A moment hierarchy for spins 3/2 on a trivalent cage of 3 quadrilaterals, 6 pentagons and 4 hexagons

All 22 sites have spin s = 3/2. H = Σ J Sᵢ·Sⱼ over 33 bonds:
J = 1 on the path 1–2–…–22, 1–4, 1–10, 2–13, 3–15, 5–16, 6–9, 7–17, 8–22, 11–21, 12–20, 14–19, 18–22
It has 1.8×10¹³ states and 6 site symmetries. Enclose its ground-state energy E₀.

Bounds are rounded outwards (lower ones down, upper ones up). Gaps and percentages come from the printed bounds.

Luttinger–Tisza. As a matrix, J + diag(μ) ⪰ 0 for μ = 3.01 on {1,9,10,11}, 2.83 on {2,4,6,8,12,21} and 2.42 on {3,5,7,13…20,22}. Then H + ½Σ μSᵢ² is a sum of squares, and E₀ ≥ −½Σ μ s(s+1) = −½(4×3.01×3.75 + 6×2.83×3.75 + 12×2.42×3.75) ≥ −108.863. With s² instead, unentangled states have ⟨H⟩ ≥ −65.318.

Or split H into solvable pieces and their symmetry images, and add up the minima. S(A) sums the spins on the sites A:
  0.5 S₁·S(2,4,10) ≥ −0.5×(3/2)×(9/2 + 1) = −4.125; likewise S₉·S(6,8,10) and S₁₁·S(10,12,21)
  0.5 S₂·S(1,3,13) ≥ −0.5×(3/2)×(9/2 + 1) = −4.125 [6 images]
  0.5 S₃·S(2,4,15) ≥ −0.5×(3/2)×(9/2 + 1) = −4.125; likewise S₇·S(6,8,17) and S₂₀·S(12,19,21)
  0.5 S₅·S(4,6,16) ≥ −0.5×(3/2)×(9/2 + 1) = −4.125; likewise S₁₃·S(2,12,14) and S₂₂·S(8,18,21)
  0.5 S₁₀·S(1,9,11) ≥ −0.5×(3/2)×(9/2 + 1) = −4.125
  0.5 S₁₄·S(13,15,19) ≥ −0.5×(3/2)×(9/2 + 1) = −4.125; likewise S₁₆·S(5,15,17) and S₁₈·S(17,19,22)
  0.5 S₁₅·S(3,14,16) ≥ −0.5×(3/2)×(9/2 + 1) = −4.125; likewise S₁₇·S(7,16,18) and S₁₉·S(14,18,20)
Pairs in several pieces get their full J: 2×0.5 = 1 on 1–2, 1–10, 2–3, 2–13, 3–15, 5–16, 14–15 (and pairs equivalent by symmetry). So E₀ ≥ −3×4.125 − 6×4.125 − 3×4.125 − 3×4.125 − 4.125 − 3×4.125 − 3×4.125 = −90.75. Luttinger–Tisza's optimum would make 0.5 S₁·S(2,4,10) ≈ −5.6, below its minimum.

Matrix-product states of spin 0 keeping 10, 30, 100 and 300 multiplets (84 s) certify E₀ ≤ −74.274, −76.642, −77.558 and −77.708. From below, minimize ⟨H⟩ over moments that obey ⟨O†O⟩ ≥ 0 for O in a growing span of operators, and two commutator conditions that any ground state meets. Quadratics are Sᵢ·Sⱼ, Sᵢ×Sⱼ and the symmetric traceless tensors SᵢᵃSⱼᵇ (also with i = j). Gaps are relative to the best trial energy, −77.708:
  the identity and the 22 spins, which is Luttinger–Tisza with the best μ (50 moments, <0.1 s): E₀ ≥ −108.640, gap 40%
  + quadratics on the 33 bonds (478 moments, 0.3 s): E₀ ≥ −80.663, gap 3.8%
  + quadratics on 93 pairs within distance 2 (2134 moments, 8 s): E₀ ≥ −80.069, gap 3.0%
  + ⟨[H, Sᵢ·Sⱼ×Sₖ]⟩ = 0 on connected sites (2134 moments, 8 s): E₀ ≥ −80.064, gap 3.0%
  + ⟨[O†, [H, O]]⟩ ≥ 0 on bonds (2134 moments, 5 s): E₀ ≥ −80.051, gap 3.0%
So −3.6387 ≤ E₀/22 ≤ −3.5321. Entanglement gains at least −65.318 + 77.708 = 12.39, and the enclosure's width, 2.343, is 19% of that.

The quadratics gain 28.571 in reaching −80.069. That bound falls to −82.532 (9% of the gain lost) without Sᵢ·Sⱼ, falls to −98.854 (66% of the gain lost) without Sᵢ×Sⱼ and barely changes without the tensors.

Uncertified mean ⟨Sᵢ·Sⱼ⟩ in the last relaxation (trial state in brackets), for 48 of the 231 pairs:
  distance 1: −2.66 (−2.63) on 6 pairs like 1–2, −2.60 (−2.56) on 3 pairs like 1–10, −2.51 (−2.45) on 6 pairs like 2–3, −2.44 (−2.39) on 6 pairs like 2–13, −1.91 (−1.81) on 3 pairs like 3–15, −1.96 (−1.83) on 3 pairs like 5–16, −2.50 (−2.38) on 6 pairs like 14–15
  distance 2: 1.97 (1.94) on 3 pairs like 1–3
  distance 3: −1.87 (−1.85) on 6 pairs like 1–6
  distance 4: 1.67 (1.56) on 6 pairs like 1–7
The pieces' gap of 17% arises as the trial state's unrounded correlations give 0.5 S₁·S(2,4,10) ≈ −3.91 against −4.125, 0.5 S₂·S(1,3,13) ≈ −3.74 against −4.125, 0.5 S₃·S(2,4,15) ≈ −3.35 against −4.125, 0.5 S₅·S(4,6,16) ≈ −3.30 against −4.125, 0.5 S₁₀·S(1,9,11) ≈ −3.84 against −4.125, 0.5 S₁₄·S(13,15,19) ≈ −3.30 against −4.125 and 0.5 S₁₅·S(3,14,16) ≈ −3.29 against −4.125.

With ⟨H⟩ at most the trial energy, quadratics and commutators certify that in any ground state ⟨Sᵢ·Sⱼ⟩, averaged over the 3 pairs like 3–15, is in [−2.83, 0.02], which leaves its sign open. Likewise S(S+1) ≤ 23.2, so the total spin is at most 4.